Exact dimer ground states of a spin-½ chain with two dimers per cell

Each cell n ∈ ℤ has spins aₙ, bₙ, cₙ and dₙ of length ½ (ħ = 1), in that order. With Tₙ = aₙ + bₙ and Uₙ = cₙ + dₙ,

H = D + λV, D = Σₙ [0.5 Tₙ² + 0.5 Uₙ²], V = Σₙ [cₙ·Tₙ₊₁ + 2 aₙ₊₁·Tₙ + bₙ·Uₙ].

Singlets on these dimers have energy 0. Bracket the range −λ₋ ≤ λ ≤ λ₊ in which no state is lower.

Bounds are rounded outwards (lower ones down, upper ones up), but values after ≈ are rounded to the nearest. Percentages come from the printed bounds.

If C is a spin, or a sum of spins, outside a dimer of total spin T, and has length at most ℓ, then −r T²/2 ≤ C·T ≤ ℓ T²/2, with r = 1 for ℓ = ½ and ℓ + 1 otherwise, the triplet being the worst case. H ≥ 0 as long as each dimer's term in D pays for its terms in λV.

For λ > 0, the terms of V, grouped by dimer, obey (cₙ₋₁ + aₙ₊₁)·Tₙ + aₙ₊₁·Tₙ ≥ −(2 + 1) Tₙ²/2 and bₙ·Uₙ ≥ −Uₙ²/2, so λ₊ ≥ 1/3. H is also the sum of the translates of

(5/12) T₁² + (1/12) T₂² + 0.5 U₁² + λ[c₁·T₂ + 2 a₂·T₁ + b₁·U₁],

which on a₁…b₂ first turns negative at |λ| = 0.4351 for total spin 0, 0.4451 for 1 and 1.2130 for 2 (and no sooner for any other), so λ₊ ≥ 0.435.

Any state with ⟨λV⟩ < 0 wins once |λ| > ⟨D⟩/|⟨V⟩|. Trial states that gained little or nothing are left out. As a product state that repeats every cell, couple b₁ with a₂ to a singlet, so that ⟨b₁·a₂⟩ = −3/4; likewise c₁ with d₁. Per cell this has ⟨D⟩ = 3/4 and ⟨V⟩ = −3/2, so λ₊ ≤ 1/2. Matrix-product states of bond dimension χ give λ₊ ≤ 0.8796/1.8588 ≤ 0.4733 (χ = 4), 0.8222/1.8011 ≤ 0.4565 (χ = 8) and 0.8100/1.7775 ≤ 0.4557 (χ = 16). Sharing each term among its copies in a cluster, equally or optimally, gives these lower bounds on λ₊:

best cluster tried of each length | equal shares | optimized | short of 0.4557 by | time
a₁…b₂ | 0.377 | 0.435 | 4.5% | 0.02 s
a₁…c₂ | 0.377 | 0.435 | 4.5% | 0.02 s
c₁…b₃ | 0.369 | 0.437 | 4.1% | 0.03 s
a₁…a₃ | 0.365 | 0.445 | 2.3% | 0.05 s
a₁…b₃ | 0.406 | 0.4502 | 1.2% | 0.1 s
a₁…c₃ | 0.406 | 0.4502 | 1.2% | 0.5 s
c₁…b₄ | 0.398 | 0.4504 | 1.2% | 3 s

So 0.4504 ≤ λ₊ ≤ 0.4557. The lower bound comes from the row c₁…b₄, and the upper from the state with χ = 16, by separate certificates that are not printed.

For λ < 0, the terms of −V, grouped by dimer, obey −(cₙ₋₁ + aₙ₊₁)·Tₙ − aₙ₊₁·Tₙ ≥ −(1 + 1/2) Tₙ²/2 and −bₙ·Uₙ ≥ −(1/2) Uₙ²/2, so λ₋ ≥ 2/3. H is also the sum of the translates of

0.375 T₁² + 0.125 T₂² + 0.5 U₁² + λ[c₁·T₂ + 2 a₂·T₁ + b₁·U₁],

which on a₁…b₂ first turns negative at |λ| = 7.2982 for total spin 0, 0.7904 for 1, 0.7889 for 2 and 1.0000 for 3, so λ₋ ≥ 0.788.

As a product state that repeats every cell, couple c₁ + b₂ (spin 1) with d₁ to total spin ½, pointing up, so that, for example, ⟨c₁·d₁⟩ = −1/2, ⟨cᶻ₁⟩ = 1/3 and ⟨dᶻ₁⟩ = −1/6; point a₁ up. Per cell this has ⟨D⟩ = 7/6 and ⟨V⟩ = 47/36, so λ₋ ≤ 42/47 ≈ 0.8936. The best state of a finite run, with singlets elsewhere, gives λ₋ ≤ 0.8907 on c₁…b₄ (total spin 1). Matrix-product states give λ₋ ≤ 1.1671/1.4504 ≤ 0.8047 (χ = 4) and 1.1212/1.4041 ≤ 0.7986 (χ = 8). Clusters give these lower bounds on λ₋:

best cluster tried of each length | equal shares | optimized | short of 0.7986 by | time
a₁…b₂ | 0.621 | 0.7888 | 1.2% | 0.02 s
a₁…c₂ | 0.621 | 0.7888 | 1.2% | 0.02 s
d₁…c₃ | 0.621 | 0.7888 | 1.2% | 0.02 s
a₁…a₃ | 0.620 | 0.7912 | 0.93% | 0.05 s
a₁…b₃ | 0.675 | 0.7936 | 0.63% | 0.1 s
a₁…c₃ | 0.675 | 0.7936 | 0.63% | 0.5 s
c₁…b₄ | 0.653 | 0.7937 | 0.61% | 3 s

So 0.7937 ≤ λ₋ ≤ 0.7986. The lower bound comes from the row c₁…b₄, and the upper from the state with χ = 8, by separate certificates that are not printed.